A Landau-level droplet of seven spin-polarized fermions at L = 38 with Coulomb repulsion: bounds from smaller clusters

Seven spin-polarized fermions in the plane are restricted to one Landau level, with orbitals of angular momentum 0, 1, 2, … and total angular momentum L = 38, which leaves 201 states. A pair of relative angular momentum m (odd) has the energy V_m = (2m − 1)!!/(2m)!!, which is 1/r in the lowest level, scaled. Bound the least interaction energy E.

Bounds are rounded outwards (lower ones down, upper ones up), the certificate's constant down, and the first term of each S(x) up. Gaps come from the printed numbers.

The energy is Σ V_m n_m, where n_m ≥ 0 is the mean number of pairs with that m, so conditions on the n_m bound it from below. The m of the 21 pairs sum to 7/2 times the part of L that isn't in the centre of mass, so Σ m n_m ≤ 7·38/2 = 133, a mean m ≤ 19/3. The optimum, on the convex hull of V_m, is n₅ = 7 and n₇ = 14, with V₅ = 63/256 and V₇ = 429/2048, so E ≥ 7·(63/256) + 14·(429/2048) → 4.65.

The guiding-centre structure factor at wave number √x is a mean square. Averaged over directions, that says S(x) = 3.5 exp(x/2) + Σ n_m L_m(x) ≥ 0, with Laguerre's L_m. With the first term rounded up, that optimum has S(0.5) ≈ 4.5 + 7·(−0.446) + 14·(−0.518) ≈ −5.9. Imposing it at 19 points up to x = 5 gives 5.30, at n₃ ≈ 12.29, n₁₁ ≈ 8.54 and n₁₃ ≈ 0.165 (rounded afterwards). The rounded certificate is V_m ≥ 0.4169 − 0.021 m + 0.14 L_m(0.6) for m = 1, 3, …, 37, so E ≥ 21·0.4169 − 0.021·133 − 0.14·4.73 ≥ 5.29. The unrounded certificate, which isn't printed, proves the stronger 5.30.

Clusters give another bound. Let e_k(M) be the least energy of k particles with angular momentum M. Any k of the seven have the same energy per pair as the whole, and a mean internal M ≤ 38(k − 1)/6, so the lower convex hull of e_k over all M ≤ 38 bounds that energy. Only M near the mean are listed, but the hull also takes in the others, bounded by diagonalization or by the hull for k − 1.
k = 3, mean M ≤ 38/3: for M = 8 to 17, e₃ ≥ 0.9651, 0.8085, 0.8085, 0.7785, 0.6986, 0.6986, 0.6823, 0.6234, 0.6234, 0.6117. The hull rests on M = 12 and 15, so E ≥ (21/3)·[(7/9)·0.6986 + (2/9)·0.6234] ≥ 4.77.
k = 4, mean M ≤ 19: for M = 14 to 24, e₄ ≥ 1.6933, 1.6933, 1.6519, 1.6131, 1.4733, 1.4733, 1.4423, 1.4038, 1.3289, 1.3289, 1.305. The hull rests on M = 18 and 22, so E ≥ (21/6)·[(3/4)·1.4733 + (1/4)·1.3289] ≥ 5.03.
k = 5, mean M ≤ 76/3: for M = 21 to 30, e₅ ≥ 2.8624, 2.7417, 2.7221, 2.6774, 2.5357, 2.5227, 2.4924, 2.4533, 2.4124, 2.2875. The hull rests on M = 25 and 30, so E ≥ (21/10)·[(14/15)·2.5357 + (1/15)·2.2875] ≥ 5.29.
k = 6, mean M ≤ 95/3: for M = 27 to 36, e₆ ≥ 4.2807, 4.2807, 4.1642, 4.0251, 4.02, 3.9824, 3.8574, 3.8388, 3.7117, 3.7077. The hull rests on M = 30 and 35, so E ≥ (21/15)·[(2/3)·4.0251 + (1/3)·3.7117] ≥ 5.48.

From above, the best single configuration, in the orbitals 0, 3, 5, 6, 7, 8, 9, has n₁, n₃, …, n₁₅ ≈ 4.19, 4.72, 3.26, 2.03, 1.95, 1.95, 1.57, 0.96 and, from all its unrounded n_m, E ≤ 5.92. Diagonalization gives 3.09, 5.30, 3.62, 2.48, 1.82, 1.66, 1.48, 0.99 and E ≤ 5.68.
bound | largest matrix | E ≥ | gap/5.68 | time
pairs | 1 | 4.65 | 18% | –
pairs and S(x) | 1 | 5.30 | 6.7% | 10 ms
k = 3 | 24 | 4.77 | 16% | 20 ms
k = 4 | 136 | 5.03 | 11% | 50 ms
k = 5 | 540 | 5.29 | 6.9% | 0.3 s
k = 6 | 454 | 5.48 | 3.5% | 0.2 s

For L = 35 to 40, the best of these methods, rerun at each L, put E in [5.72, 5.93], [5.63, 5.83], [5.56, 5.81], [5.48, 5.68], [5.41, 5.55], [5.34, 5.55].